# Finding the square that refutes an approximate density matrix: two Si–H σ bonds of disilane with its Si2–H8 bond stretched to 3.05 Å

Disilane (H₆Si₂, SMILES [SiH3][SiH3], with its heavy atoms numbered from the left), with its Si2–H8 bond stretched from 1.47 to 3.05 Å. Bond lengths in Å: Si2–H6 1.47. We keep 4 electrons in 4 localized RHF/6-31G orbitals, and freeze the other 30. Filled in the mean field: 1 = σ(Si2–H6), 2 = σ(Si2–H8). Empty: 3 = σ*(Si2–H8), 4 = σ*(Si2–H6).

H = Σ h_pq E_pq + ½ Σ (pq|rs) (E_pq E_rs − δ_qr E_ps), where E_pq = a†_p↑ a_q↑ + a†_p↓ a_q↓. It is defined by these rounded integrals, in units of 10 millihartree, with h_pq = h_qp and (pq|rs) = (qp|rs) = (rs|pq). Any others are zero.
h11 = −156, h22 = −108, h33 = −103, h44 = −91, h12 = −2, h13 = −2, h14 = 4, h23 = −6, h24 = −4, h34 = −6
(11|11) = 56, (11|22) = 21, (11|33) = 26, (11|44) = 50, (22|22) = 37, (22|33) = 34, (22|44) = 22, (33|33) = 36, (33|44) = 27, (44|44) = 48
(12|12) = 1, (13|13) = 2, (14|14) = 13, (23|23) = 13, (24|24) = 1, (34|34) = 2
(11|12) = −1, (11|13) = −1, (11|14) = −9, (11|23) = 7, (11|24) = 3, (22|12) = 1, (22|13) = 2, (22|14) = 2, (22|23) = −8, (22|34) = 2, (33|12) = 1, (33|13) = 1, (33|14) = 4, (33|23) = −3, (33|34) = 1, (44|12) = −1, (44|14) = −8, (44|23) = 7, (44|24) = 2
(12|13) = 1, (12|14) = 1, (12|34) = 1, (13|14) = 1, (13|24) = 1, (13|34) = 1, (14|23) = 2, (14|24) = −1, (23|24) = 1, (23|34) = −1, (24|34) = 1

Proved bounds are rounded outwards. Means, estimates and other approximate numbers below are rounded one at a time, so a list of them can miss its exact total in the last digit, and one that shows as zero may just be small.

Several common approximations to the lowest energy E of 4 electrons aren't the energy of any state, so they can fall below E. When one does, its one- and two-electron density matrices must give a negative mean to some operator that is really nonnegative. The aim is to find a simple one, a square |A|² = A†A, since the same squares are what a rigorous lower bound would need.

## A trial state

H is small enough to diagonalize numerically, so we use the ground state and its energy to choose a short trial state, allowing up to six configurations and 20 determinants in all. For an upper bound, mix these configurations, where |2↑↓0⟩ means a†_1↑ a†_1↓ a†_2↑ a†_3↓ acting on the vacuum, and so on:
φ1 = |2200⟩
φ2 = |2020⟩
φ3 = |0202⟩
φ4 = |2↑↓0⟩ − |2↓↑0⟩
φ5 = |20↑↓⟩ − |20↓↑⟩
φ6 = |↑↓↑↓⟩ − |↑↓↓↑⟩ − |↓↑↑↓⟩ + |↓↑↓↑⟩
The determinant |2200⟩ has the energy −2·156 − 2·108 + 56 + 37 + 4·21 − 2·1 = −353. By the Slater–Condon rules, the lower triangle of ⟨φi|H + 353|φj⟩ is
φ1: 0
φ2: 13, 27
φ3: 13, 0, 126
φ4: −2, 8, 0, 48
φ5: 2, −12, 0, 0, 138
φ6: −6, 0, 0, −4, −10, 254
Take ψ = 50 φ1 − 21 φ2 − 5 φ3 + 4 φ4 − 2 φ5 + φ6. Then ⟨ψ|H + 353|ψ⟩ = −21313 and ⟨ψ|ψ⟩ = 3010, so E ≤ −353 − 21313/3010 ≤ −360.08.

## Three approximations

For each excited configuration φk, let v be its matrix element with φ1, d its diagonal element in the matrix above, and s = ⟨φk|φk⟩. Second-order (Epstein–Nesbet) perturbation theory gives it the amplitude −v/d and lowers the energy by v²/d. Treating the excitations as independent solves each 2 × 2 problem with φ1 exactly, which lowers the energy by √((d/2s)² + v²/s) − d/2s. The coupled electron pair approximation CEPA(0) keeps the couplings between the excitations, and solves Σ_l K_kl t_l = −v_k, with K the excited configurations' block of the matrix above. Each excitation then lowers the energy by −v t. We confine all three methods to these configurations, which we picked from the single and double excitations of φ1 in the ground state.

| configuration | v | d | s | second order | independent | CEPA(0) t | −v t |
| --- | --- | --- | --- | --- | --- | --- | --- |
| φ2 | 13 | 27 | 1 | 6.26 | 5.24 | −0.5484 | 7.13 |
| φ3 | 13 | 126 | 1 | 1.34 | 1.33 | −0.103 | 1.34 |
| φ4 | −2 | 48 | 2 | 0.08 | 0.08 | 0.135 | 0.27 |
| φ5 | 2 | 138 | 2 | 0.03 | 0.03 | −0.060 | 0.12 |
| φ6 | −6 | 254 | 4 | 0.14 | 0.14 | 0.023 | 0.14 |

The energies are about −360.85 from second-order perturbation theory, −359.82 from independent excitations and −362.00 from CEPA(0). Diagonalizing gives E ≈ −360.48 (computed, not proved), so two of them are too low. Consider CEPA(0).

## Its density matrices

The linear equations make ⟨u|H − E₁|u⟩ stationary, for u = φ1 + Σ t φ and E₁ the energy of φ1, and its value is then Σ v t. So the method's energy is Σ w ⟨u|H|u⟩ for these unnormalized vectors u and weights w, with the amplitudes rounded:
u1 = φ1 − 0.548 φ2 − 0.103 φ3 + 0.135 φ4 − 0.06 φ5 + 0.023 φ6, with w = 1
u2 = φ1, with w = −0.356679
The last weight makes Σ w ⟨u|u⟩ = 1. With these rounded amplitudes, taking the means of all one- and two-electron operators by the same rule gives the energy −362.00 and the occupations (1.977, 1.346, 0.646, 0.031), after rounding. Only φ1 has a negative weight. So a square can be negative only if it is smaller on u1 than on φ1, for their lengths.

## The search

Let P_pp = a_p↓ a_p↑ and P_pq = a_q↓ a_p↑ + a_p↓ a_q↑ remove singlet pairs, let R_pq = (√2 a_q↑ a_p↑, a_q↓ a_p↑ + a_q↑ a_p↓, √2 a_q↓ a_p↓) remove a triplet pair, and let S_pq = ½ a_p† σ a_q, with σ the Pauli matrices. Write P12 for P_pq with p = 1 and q = 2, and so on, and sum a vector's square over its components. Squares of the P and R make up the D condition, those of their adjoints the Q condition, and those of the E and S the G condition. In each of the six types P, R, P†, R†, E and S, start from an operator A that annihilates φ1, and an operator B that takes φ1, or another configuration, to the same place as A takes an excited configuration. The mean of |A + cB|² is least at c = −⟨A†B⟩/⟨B†B⟩, where it is ⟨A†A⟩ − ⟨A†B⟩²/⟨B†B⟩. To find such pairs, compute these means for every A that annihilates φ1 and every B of its type that doesn't, apart from the E_pp and S_pp.

Of the 37 pairs with |⟨A†B⟩| > 0.02 and ⟨B†B⟩ > 0.1, the table has the eight with the largest ⟨A†B⟩²/⟨B†B⟩, taking at most two of each type.

| A | B | ⟨A†A⟩ | ⟨A†B⟩ | ⟨B†B⟩ | least mean |
| --- | --- | --- | --- | --- | --- |
| P23 | P22 | 0.0740 | 0.2700 | 0.6539 | −0.0375 |
| P33 | P22 | 0.30030 | −0.54800 | 0.65393 | −0.1589 |
| R13 | R12 | 1.93595 | 0.36612 | 3.96928 | 1.9022 |
| P22† | P33† | 0.30750 | −0.54800 | 0.65393 | −0.1517 |
| P23† | P33† | 0.0812 | −0.2700 | 0.6539 | −0.0303 |
| R24† | R34† | 1.93595 | −0.36612 | 3.96928 | 1.9022 |
| E23 | E32 | 0.6818 | −1.0960 | 1.3818 | −0.1875 |
| S23 | S32 | 0.45665 | 0.82200 | 0.98169 | −0.2316 |

An operator can take part in several excitations, and then it needs a partner for each. So in each type, take up to ten operators from the leading pairs, and try every set of two to four of them that has an A and a B and is connected by means above 0.02 in size. The best set is the one whose matrix of means ⟨X†Y⟩ has the lowest eigenvalue, after a penalty for each extra operator. Of the 200 sets tried, here is the best in each type, unless it has only two operators, with the lower triangle of its matrix of means.

For removing a triplet pair:
R13: 1.9359
R14: 0.1973, 0.0248
R12: 0.3661, −0.0486, 3.9693
Before rounding, its lowest eigenvalue is about 0.0027.

For adding a triplet pair:
R23†: 0.0248
R24†: −0.1973, 1.9359
R34†: −0.0486, −0.3661, 3.9693
Before rounding, its lowest eigenvalue is about 0.0027.

## A negative square

Among the best sets of each type, the most negative eigenvalue is about −0.1437, and comes from moving an electron with a spin matrix. Rounding its eigenvector gives the square
|S23 − 0.73 S32|²
Its matrix elements ⟨u|·|u⟩ in u1 and u2 are about 0.06478 and 0.79935. With their weights these add up to about −0.22033, and exact arithmetic confirms that the sum is negative. In ψ, which is a real state, the same square has the mean 0.12912.

## Result

So it is proved that no state, pure or mixed, has these density matrices: they break the G condition. The lowest eigenvalues of the whole D, Q and G matrices, in these operators, are about −0.1158, −0.1148 and −0.2200. Imposing all three conditions and minimizing gives a lower bound of about −360.64 (computed, not proved), which rules out the approximate energy too, by 1.36.

# The same method for one Si=N bond and one lone pair of the molecule CN=[SiH2] with its C–N–Si–H7 dihedral at 0°

The molecule CH₅NSi (SMILES CN=[SiH2]), with its C–N–Si–H7 dihedral at 0°. Bond lengths in Å: N–Si 1.60. We keep 6 electrons in 5 localized RHF/6-31G* orbitals, and freeze the other 26. Filled in the mean field: 1 = σ(N–Si), 2 = sp(N), 3 = π(N–Si). Empty: 4 = π*(N–Si), 5 = σ*(N–Si).

H = Σ h_pq E_pq + ½ Σ (pq|rs) (E_pq E_rs − δ_qr E_ps), where E_pq = a†_p↑ a_q↑ + a†_p↓ a_q↓. It is defined by these rounded integrals, in millihartree, with h_pq = h_qp and (pq|rs) = (qp|rs) = (rs|pq). Any others are zero.
h11 = −3512, h22 = −3064, h33 = −2717, h44 = −2071, h55 = −2085, h12 = −245, h15 = −515, h25 = −65, h34 = −596
(11|11) = 727, (11|22) = 520, (11|33) = 513, (11|44) = 416, (11|55) = 530, (22|22) = 676, (22|33) = 477, (22|44) = 381, (22|55) = 422, (33|33) = 470, (33|44) = 388, (33|55) = 413, (44|44) = 377, (44|55) = 375, (55|55) = 447
(12|12) = 45, (13|13) = 68, (14|14) = 20, (15|15) = 112, (23|23) = 37, (24|24) = 23, (25|25) = 22, (34|34) = 114, (35|35) = 25, (45|45) = 27
(11|12) = 10, (11|15) = 127, (11|25) = 27, (11|34) = 110, (22|12) = 53, (22|15) = 120, (22|25) = 8, (22|34) = 156, (33|12) = 20, (33|15) = 81, (33|25) = 11, (33|34) = 110, (44|12) = 11, (44|15) = 38, (44|25) = 13, (44|34) = 40, (55|12) = 11, (55|15) = 70, (55|25) = 21, (55|34) = 55
(12|15) = 15, (12|25) = 12, (12|34) = 14, (13|14) = 17, (13|23) = 23, (13|24) = 21, (13|35) = 2, (13|45) = 36, (14|23) = 12, (14|24) = 8, (14|35) = 19, (14|45) = 5, (15|25) = 1, (15|34) = 84, (23|24) = 27, (23|35) = 5, (23|45) = 10, (24|35) = 2, (24|45) = 11, (25|34) = −3, (35|45) = −4

Several common approximations to the lowest energy E of 6 electrons aren't the energy of any state, so they can fall below E.

## A trial state

H is small enough to diagonalize numerically, so we use the ground state and its energy to choose a short trial state, allowing up to six configurations and 20 determinants in all. For an upper bound, mix these configurations, where |22↑↓0⟩ means a†_1↑ a†_1↓ a†_2↑ a†_2↓ a†_3↑ a†_4↓ acting on the vacuum, and so on:
φ1 = |22200⟩
φ2 = |22020⟩
φ3 = |↑2↑↓↓⟩ − 2|↑2↓↑↓⟩ + |↑2↓↓↑⟩ + |↓2↑↑↓⟩ − 2|↓2↑↓↑⟩ + |↓2↓↑↑⟩
φ4 = |02202⟩
φ5 = |22↑↓0⟩ − |22↓↑0⟩
φ6 = |22002⟩
The determinant |22200⟩ has the energy −2·3512 − 2·3064 − 2·2717 + 727 + 676 + 470 + 4·520 + 4·513 + 4·477 − 2·45 − 2·68 − 2·37 = −10973. By the Slater–Condon rules, the lower triangle of ⟨φi|H + 10973|φj⟩ is
φ1: 0
φ2: 114, 551
φ3: 504, 288, 16314
φ4: 112, 0, 288, 1914
φ5: 4, −136, −258, 0, 708
φ6: 25, 27, −216, 68, −8, 1031
Take ψ = 200 φ1 − 38 φ2 − 5 φ3 − 11 φ4 − 9 φ5 − 4 φ6. Then ⟨ψ|H + 10973|ψ⟩ = −1749216 and ⟨ψ|ψ⟩ = 42043, so E ≤ −10973 − 1749216/42043 ≤ −11014.6.

## Three approximations

| configuration | v | d | s | second order | independent | CEPA(0) t | −v t |
| --- | --- | --- | --- | --- | --- | --- | --- |
| φ2 | 114 | 551 | 1 | 23.59 | 22.65 | −0.2051 | 23.38 |
| φ3 | 504 | 16314 | 12 | 15.57 | 15.40 | −0.02749 | 13.85 |
| φ4 | 112 | 1914 | 1 | 6.55 | 6.53 | −0.0536 | 6.00 |
| φ5 | 4 | 708 | 2 | 0.02 | 0.02 | −0.055 | 0.22 |
| φ6 | 25 | 1031 | 1 | 0.61 | 0.61 | −0.0215 | 0.54 |

The energies are about −11019.3 from second-order perturbation theory, −11018.2 from independent excitations and −11017.0 from CEPA(0). Diagonalizing gives E ≈ −11016.9 (computed, not proved), so all three are too low. Consider second-order perturbation theory.

## Its density matrices

For u = φ1 + t φk, and E₁ the energy of φ1, ⟨u|H − E₁|u⟩ is 2tv + t²d, which is −v²/d at t = −v/d. So the method's energy is Σ w ⟨u|H|u⟩ for these unnormalized vectors u and weights w, with the amplitudes rounded:
u1 = φ1 − 0.207 φ2, with w = 1
u2 = φ1 − 0.031 φ3, with w = 1
u3 = φ1 − 0.059 φ4, with w = 1
u4 = φ1 − 0.006 φ5, with w = 1
u5 = φ1 − 0.024 φ6, with w = 1
u6 = φ1, with w = −4.05851
With these rounded amplitudes, taking the means of all one- and two-electron operators by the same rule gives the energy −11019.3 and the occupations (1.982, 2.000, 1.902, 0.097, 0.020), after rounding. Only φ1 has a negative weight. So a square can be negative only if it is smaller on the other vectors, taken together, than on φ1, for their lengths.

## The search

Of the 25 pairs with |⟨A†B⟩| > 0.02 and ⟨B†B⟩ > 0.1, the table has the eight with the largest ⟨A†B⟩²/⟨B†B⟩, taking at most two of each type.

| A | B | ⟨A†A⟩ | ⟨A†B⟩ | ⟨B†B⟩ | least mean |
| --- | --- | --- | --- | --- | --- |
| P44 | P33 | 0.0428 | −0.2070 | 0.9450 | −0.0025 |
| P45 | P13 | 0.0173 | −0.1860 | 1.9003 | −0.0009 |
| R45 | R13 | 0.005766 | 0.186000 | 5.654922 | −0.0004 |
| P13† | P45† | 0.0173 | −0.1860 | 1.9003 | −0.0009 |
| P33† | P44† | 0.0434 | −0.2070 | 0.9455 | −0.0019 |
| E15 | E43 | 0.02426 | −0.18600 | 1.90738 | 0.0061 |
| E34 | E43 | 0.10314 | −0.41400 | 1.90738 | 0.0133 |
| S34 | S43 | 0.0657 | 0.3105 | 1.4189 | −0.0022 |

Of the 46 sets tried, here is the best in each type, unless it has only two operators, with the lower triangle of its matrix of means.

For removing a singlet pair:
P44: 0.0428
P55: 0.0000, 0.0041
P33: −0.2070, −0.0240, 0.9450
Before rounding, its lowest eigenvalue is about −0.0053.

For adding a singlet pair:
P11†: 0.0035
P33†: 0.0000, 0.0434
P44†: 0.0000, −0.2070, 0.9455
P55†: −0.0590, −0.0240, 0.0000, 0.9844
Before rounding, its lowest eigenvalue is about −0.0030.

For moving an electron:
E15: 0.0243
E34: 0.0000, 0.1031
E43: −0.1860, −0.4140, 1.9074
E51: −0.1180, −0.1860, 0.0000, 1.9861
Before rounding, its lowest eigenvalue is about −0.0509.

For moving an electron with a spin matrix:
S15: 0.0067
S34: 0.0000, 0.0657
S43: 0.0465, 0.3105, 1.4189
S51: 0.0885, 0.0465, 0.0000, 1.4781
Before rounding, its lowest eigenvalue is about −0.0145.

## A negative square

Among the best sets of each type, the most negative eigenvalue is about −0.0509, and comes from moving an electron. Rounding its eigenvector gives the square
|0.99 E15 + E34 + 0.31 E43 + 0.15 E51|²
Its matrix elements ⟨u|·|u⟩ in u1, u2, u3, u4, u5 and u6 are about 0.068146, 0.103537, 0.209647, 0.237361, 0.237200 and 0.237200. With their weights these add up to about −0.10679, and exact arithmetic confirms that the sum is negative. In ψ, which is a real state, the same square has the mean 0.02003.

## Result

So it is proved that no state, pure or mixed, has these density matrices: they break the G condition. The lowest eigenvalues of the whole D, Q and G matrices, in these operators, are about −0.0067, −0.0033 and −0.0510. Imposing all three conditions and minimizing gives a lower bound of about −11018.4 (computed, not proved), which rules out the approximate energy too, by 0.9.

# The same method for one Si=N bond and one lone pair of the molecule CN=[SiH2] with its C–N–Si–H7 dihedral at 50°

The molecule CH₅NSi (SMILES CN=[SiH2]), turned about its N–Si bond so that the dihedral C–N–Si–H7 is 50° (from 0°). Bond lengths in Å: N–Si 1.60. We keep 6 electrons in 5 localized RHF/6-31G* orbitals, and freeze the other 26. Filled in the mean field: 1 = σ(N–Si), 2 = sp(N), 3 = π(N–Si). Empty: 4 = π*(N–Si), 5 = σ*(N–Si). Only the repulsion integrals that round to at least 20 millihartree in size are kept, and the mean field of the others is included in h.

H = Σ h_pq E_pq + ½ Σ (pq|rs) (E_pq E_rs − δ_qr E_ps), where E_pq = a†_p↑ a_q↑ + a†_p↓ a_q↓. It is defined by these rounded integrals, in millihartree, with h_pq = h_qp and (pq|rs) = (qp|rs) = (rs|pq). Any others are zero.
h11 = −3530, h22 = −3039, h33 = −2760, h44 = −2050, h55 = −2090, h12 = −196, h15 = −535, h23 = −15, h25 = −50, h34 = −581, h45 = −31
(11|11) = 723, (11|22) = 525, (11|33) = 517, (11|44) = 405, (11|55) = 528, (22|22) = 656, (22|33) = 483, (22|44) = 367, (22|55) = 425, (33|33) = 487, (33|44) = 379, (33|55) = 414, (44|44) = 370, (44|55) = 370, (55|55) = 448
(12|12) = 51, (13|13) = 71, (14|14) = 20, (15|15) = 111, (23|23) = 35, (25|25) = 22, (34|34) = 105, (35|35) = 25, (45|45) = 28
(11|15) = 129, (11|25) = 25, (11|34) = 105, (22|12) = 57, (22|15) = 117, (22|34) = 141, (33|15) = 86, (33|34) = 112, (44|15) = 31, (44|34) = 28, (55|15) = 70, (55|34) = 51
(13|23) = 21, (13|45) = 33, (15|34) = 78, (23|24) = 22

Several common approximations to the lowest energy E of 6 electrons aren't the energy of any state, so they can fall below E.

## A trial state

H is small enough to diagonalize numerically, so we use the ground state and its energy to choose a short trial state, allowing up to six configurations and 20 determinants in all. For an upper bound, mix these configurations, where |22↑↓0⟩ means a†_1↑ a†_1↓ a†_2↑ a†_2↓ a†_3↑ a†_4↓ acting on the vacuum, and so on:
φ1 = |22200⟩
φ2 = |22020⟩
φ3 = |↑2↑↓↓⟩ − |↑2↓↑↓⟩ − |↓2↑↓↑⟩ + |↓2↓↑↑⟩
φ4 = |02202⟩
φ5 = |22↑↓0⟩ − |22↓↑0⟩
φ6 = |22002⟩
The determinant |22200⟩ has the energy −2·3530 − 2·3039 − 2·2760 + 723 + 656 + 487 + 4·525 + 4·517 + 4·483 − 2·51 − 2·71 − 2·35 = −11006. By the Slater–Condon rules, the lower triangle of ⟨φi|H + 11006|φj⟩ is
φ1: 0
φ2: 105, 563
φ3: 312, 246, 5612
φ4: 111, 0, 246, 1943
φ5: 2, −166, −220, 0, 674
φ6: 25, 28, −66, 71, 0, 1059
Take ψ = 100 φ1 − 17 φ2 − 5 φ3 − 5 φ4 − 5 φ5 − 2 φ6. Then ⟨ψ|H + 11006|ψ⟩ = −402428 and ⟨ψ|ψ⟩ = 10468, so E ≤ −11006 − 402428/10468 ≤ −11044.4.

## Three approximations

| configuration | v | d | s | second order | independent | CEPA(0) t | −v t |
| --- | --- | --- | --- | --- | --- | --- | --- |
| φ2 | 105 | 563 | 1 | 19.58 | 18.95 | −0.1834 | 19.26 |
| φ3 | 312 | 5612 | 4 | 17.35 | 17.14 | −0.04807 | 15.00 |
| φ4 | 111 | 1943 | 1 | 6.34 | 6.32 | −0.0504 | 5.59 |
| φ5 | 2 | 674 | 2 | 0.01 | 0.01 | −0.064 | 0.13 |
| φ6 | 25 | 1059 | 1 | 0.59 | 0.59 | −0.0184 | 0.46 |

The energies are about −11049.9 from second-order perturbation theory, −11049.0 from independent excitations and −11046.4 from CEPA(0). Diagonalizing gives E ≈ −11046.7 (computed, not proved), so two of them are too low. Consider second-order perturbation theory.

## Its density matrices

For u = φ1 + t φk, and E₁ the energy of φ1, ⟨u|H − E₁|u⟩ is 2tv + t²d, which is −v²/d at t = −v/d. So the method's energy is Σ w ⟨u|H|u⟩ for these unnormalized vectors u and weights w, with the amplitudes rounded:
u1 = φ1 − 0.187 φ2, with w = 1
u2 = φ1 − 0.056 φ3, with w = 1
u3 = φ1 − 0.057 φ4, with w = 1
u4 = φ1 − 0.003 φ5, with w = 1
u5 = φ1 − 0.024 φ6, with w = 1
u6 = φ1, with w = −4.051356
With these rounded amplitudes, taking the means of all one- and two-electron operators by the same rule gives the energy −11049.9 and the occupations (1.981, 2.000, 1.916, 0.083, 0.020), after rounding. Only φ1 has a negative weight. So a square can be negative only if it is smaller on the other vectors, taken together, than on φ1, for their lengths.

## The search

Of the 22 pairs with |⟨A†B⟩| > 0.02 and ⟨B†B⟩ > 0.1, the table has the eight with the largest ⟨A†B⟩²/⟨B†B⟩, taking at most two of each type.

| A | B | ⟨A†A⟩ | ⟨A†B⟩ | ⟨B†B⟩ | least mean |
| --- | --- | --- | --- | --- | --- |
| P44 | P33 | 0.03497 | −0.18700 | 0.95189 | −0.0018 |
| P45 | P13 | 0.0063 | −0.1120 | 1.9036 | −0.0003 |
| R45 | R13 | 0.0188 | 0.3360 | 5.7107 | −0.0010 |
| P33† | P44† | 0.0355 | −0.1870 | 0.9525 | −0.0012 |
| R13† | R45† | 0.0188 | 0.3360 | 5.7107 | −0.0010 |
| E15 | E43 | 0.0316 | −0.2240 | 1.9289 | 0.0056 |
| E34 | E43 | 0.09506 | −0.37400 | 1.92891 | 0.0225 |
| S34 | S43 | 0.05245 | 0.28050 | 1.42784 | −0.0027 |

Of the 39 sets tried, here is the best in each type, unless it has only two operators, with the lower triangle of its matrix of means.

For removing a singlet pair:
P44: 0.0350
P55: 0.0000, 0.0038
P11: 0.0000, −0.0570, 0.9842
P33: −0.1870, −0.0240, 0.0000, 0.9519
Before rounding, its lowest eigenvalue is about −0.0056.

For adding a singlet pair:
P11†: 0.0032
P33†: 0.0000, 0.0355
P44†: 0.0000, −0.1870, 0.9525
P55†: −0.0570, −0.0240, 0.0000, 0.9836
Before rounding, its lowest eigenvalue is about −0.0025.

For moving an electron:
E15: 0.0316
E34: 0.0000, 0.0951
E43: −0.2240, −0.3740, 1.9289
E51: −0.1140, −0.2240, 0.0000, 1.9924
Before rounding, its lowest eigenvalue is about −0.0547.

## A negative square

Among the best sets of each type, the most negative eigenvalue is about −0.0547, and comes from moving an electron. Rounding its eigenvector gives the square
|E15 + E34 + 0.3 E43 + 0.17 E51|²
Its matrix elements ⟨u|·|u⟩ in u1, u2, u3, u4, u5 and u6 are about 0.08536, 0.08040, 0.20612, 0.23784, 0.23780 and 0.23780. With their weights these add up to about −0.11589, and exact arithmetic confirms that the sum is negative. In ψ, which is a real state, the same square has the mean 0.02176.

## Result

So it is proved that no state, pure or mixed, has these density matrices: they break the G condition. The lowest eigenvalues of the whole D, Q and G matrices, in these operators, are about −0.0056, −0.0025 and −0.0548. Imposing all three conditions and minimizing gives a lower bound of about −11047.8 (computed, not proved), which rules out the approximate energy too, by 2.1.

# The same method for one Si=N bond and one lone pair of the molecule CN=[SiH2] with its C–N–Si–H7 dihedral at 80°

The molecule CH₅NSi (SMILES CN=[SiH2]), turned about its N–Si bond so that the dihedral C–N–Si–H7 is 80° (from 0°). Bond lengths in Å: N–Si 1.60. We keep 6 electrons in 5 localized RHF/6-31G* orbitals, and freeze the other 26. Filled in the mean field: 1 = σ(N–Si), 2 = p(N), 3 = π(N–Si). Empty: 4 = π*(N–Si), 5 = σ*(N–Si). Only the repulsion integrals that round to at least 20 millihartree in size are kept, and the mean field of the others is included in h.

H = Σ h_pq E_pq + ½ Σ (pq|rs) (E_pq E_rs − δ_qr E_ps), where E_pq = a†_p↑ a_q↑ + a†_p↓ a_q↓. It is defined by these rounded integrals, in millihartree, with h_pq = h_qp and (pq|rs) = (qp|rs) = (rs|pq). Any others are zero.
h11 = −3589, h22 = −2969, h33 = −2807, h44 = −2021, h55 = −2088, h12 = 155, h14 = 53, h15 = −540, h23 = 8, h34 = −553, h45 = 86
(11|11) = 713, (11|22) = 551, (11|33) = 523, (11|44) = 400, (11|55) = 521, (22|22) = 604, (22|33) = 487, (22|44) = 360, (22|55) = 426, (33|33) = 505, (33|44) = 378, (33|55) = 408, (44|44) = 368, (44|55) = 366, (55|55) = 446
(12|12) = 76, (13|13) = 78, (14|14) = 23, (15|15) = 106, (23|23) = 30, (25|25) = 22, (34|34) = 103, (35|35) = 23, (45|45) = 30
(11|14) = −20, (11|15) = 135, (11|34) = 107, (11|45) = −26, (22|12) = −47, (22|15) = 114, (22|34) = 125, (22|45) = −28, (33|15) = 88, (33|34) = 113, (33|45) = −27, (44|15) = 30, (44|34) = 21, (55|15) = 67, (55|34) = 45
(13|14) = 24, (13|34) = 33, (13|45) = 31, (15|34) = 72

Several common approximations to the lowest energy E of 6 electrons aren't the energy of any state, so they can fall below E.

## A trial state

H is small enough to diagonalize numerically, so we use the ground state and its energy to choose a short trial state, allowing up to six configurations and 20 determinants in all. For an upper bound, mix these configurations, where |22↑↓0⟩ means a†_1↑ a†_1↓ a†_2↑ a†_2↓ a†_3↑ a†_4↓ acting on the vacuum, and so on:
φ1 = |22200⟩
φ2 = |22020⟩
φ3 = |↑2↑↓↓⟩ − |↑2↓↑↓⟩ − |↓2↑↓↑⟩ + |↓2↓↑↑⟩
φ4 = |02202⟩
φ5 = |22↑↓0⟩ − |22↓↑0⟩
φ6 = |20202⟩
The determinant |22200⟩ has the energy −2·3589 − 2·2969 − 2·2807 + 713 + 604 + 505 + 4·551 + 4·523 + 4·487 − 2·76 − 2·78 − 2·30 = −11032. By the Slater–Condon rules, the lower triangle of ⟨φi|H + 11032|φj⟩ is
φ1: 0
φ2: 103, 605
φ3: 288, 226, 5764
φ4: 106, 0, 226, 1993
φ5: 0, −184, −236, 0, 694
φ6: 22, 0, 0, 76, 0, 1122
Take ψ = 100 φ1 − 16 φ2 − 4 φ3 − 5 φ4 − 5 φ5 − 2 φ6. Then ⟨ψ|H + 11032|ψ⟩ = −355425 and ⟨ψ|ψ⟩ = 10399, so E ≤ −11032 − 355425/10399 ≤ −11066.1.

## Three approximations

| configuration | v | d | s | second order | independent | CEPA(0) t | −v t |
| --- | --- | --- | --- | --- | --- | --- | --- |
| φ2 | 103 | 605 | 1 | 17.54 | 17.05 | −0.1723 | 17.75 |
| φ3 | 288 | 5764 | 4 | 14.39 | 14.25 | −0.04382 | 12.62 |
| φ4 | 106 | 1993 | 1 | 5.64 | 5.62 | −0.04759 | 5.04 |
| φ5 | 0 | 694 | 2 | 0.00 | 0.00 | −0.061 | 0.00 |
| φ6 | 22 | 1122 | 1 | 0.43 | 0.43 | −0.0164 | 0.36 |

The energies are about −11070.0 from second-order perturbation theory, −11069.4 from independent excitations and −11067.8 from CEPA(0). Diagonalizing gives E ≈ −11068.2 (computed, not proved), so two of them are too low. Consider second-order perturbation theory.

## Its density matrices

For u = φ1 + t φk, and E₁ the energy of φ1, ⟨u|H − E₁|u⟩ is 2tv + t²d, which is −v²/d at t = −v/d. So the method's energy is Σ w ⟨u|H|u⟩ for these unnormalized vectors u and weights w, with the amplitudes rounded:
u1 = φ1 − 0.17 φ2, with w = 1
u2 = φ1 − 0.05 φ3, with w = 1
u3 = φ1 − 0.053 φ4, with w = 1
u4 = φ1 − 0.02 φ6, with w = 1
u5 = φ1, with w = −3.042109
With these rounded amplitudes, taking the means of all one- and two-electron operators by the same rule gives the energy −11070.0 and the occupations (1.984, 1.999, 1.932, 0.068, 0.016), after rounding. Only φ1 has a negative weight. So a square can be negative only if it is smaller on the other vectors, taken together, than on φ1, for their lengths.

## The search

Of the 20 pairs with |⟨A†B⟩| > 0.02 and ⟨B†B⟩ > 0.1, the table has the eight with the largest ⟨A†B⟩²/⟨B†B⟩, taking at most two of each type.

| A | B | ⟨A†A⟩ | ⟨A†B⟩ | ⟨B†B⟩ | least mean |
| --- | --- | --- | --- | --- | --- |
| P44 | P33 | 0.0289 | −0.1700 | 0.9611 | −0.0012 |
| R45 | R13 | 0.0150 | 0.3000 | 5.7647 | −0.0006 |
| P13† | P45† | 0.0050 | −0.1000 | 1.9208 | −0.0002 |
| P33† | P44† | 0.0289 | −0.1700 | 0.9611 | −0.0012 |
| R13† | R45† | 0.0150 | 0.3000 | 5.7623 | −0.0006 |
| E15 | E43 | 0.0256 | −0.2000 | 1.9422 | 0.0050 |
| E34 | E43 | 0.0778 | −0.3400 | 1.9422 | 0.0183 |
| S34 | S43 | 0.04335 | 0.25500 | 1.44165 | −0.0018 |

Of the 25 sets tried, here is the best in each type, unless it has only two operators, with the lower triangle of its matrix of means.

For moving an electron:
E15: 0.0256
E34: 0.0000, 0.0778
E43: −0.2000, −0.3400, 1.9422
E51: −0.1060, −0.2000, 0.0000, 1.9936
Before rounding, its lowest eigenvalue is about −0.0446.

## A negative square

Among the best sets of each type, the most negative eigenvalue is about −0.0446, and comes from moving an electron. Rounding its eigenvector gives the square
|E15 + E34 + 0.27 E43 + 0.15 E51|²
Its matrix elements ⟨u|·|u⟩ in u1, u2, u3, u4 and u5 are about 0.066301, 0.064708, 0.165028, 0.190858 and 0.190800. With their weights these add up to about −0.09354, and exact arithmetic confirms that the sum is negative. In ψ, which is a real state, the same square has the mean 0.01834.

## Result

So it is proved that no state, pure or mixed, has these density matrices: they break the G condition. The lowest eigenvalues of the whole D, Q and G matrices, in these operators, are about −0.0011, −0.0011 and −0.0446. Imposing all three conditions and minimizing gives a lower bound of about −11069.3 (computed, not proved), which rules out the approximate energy too, by 0.7.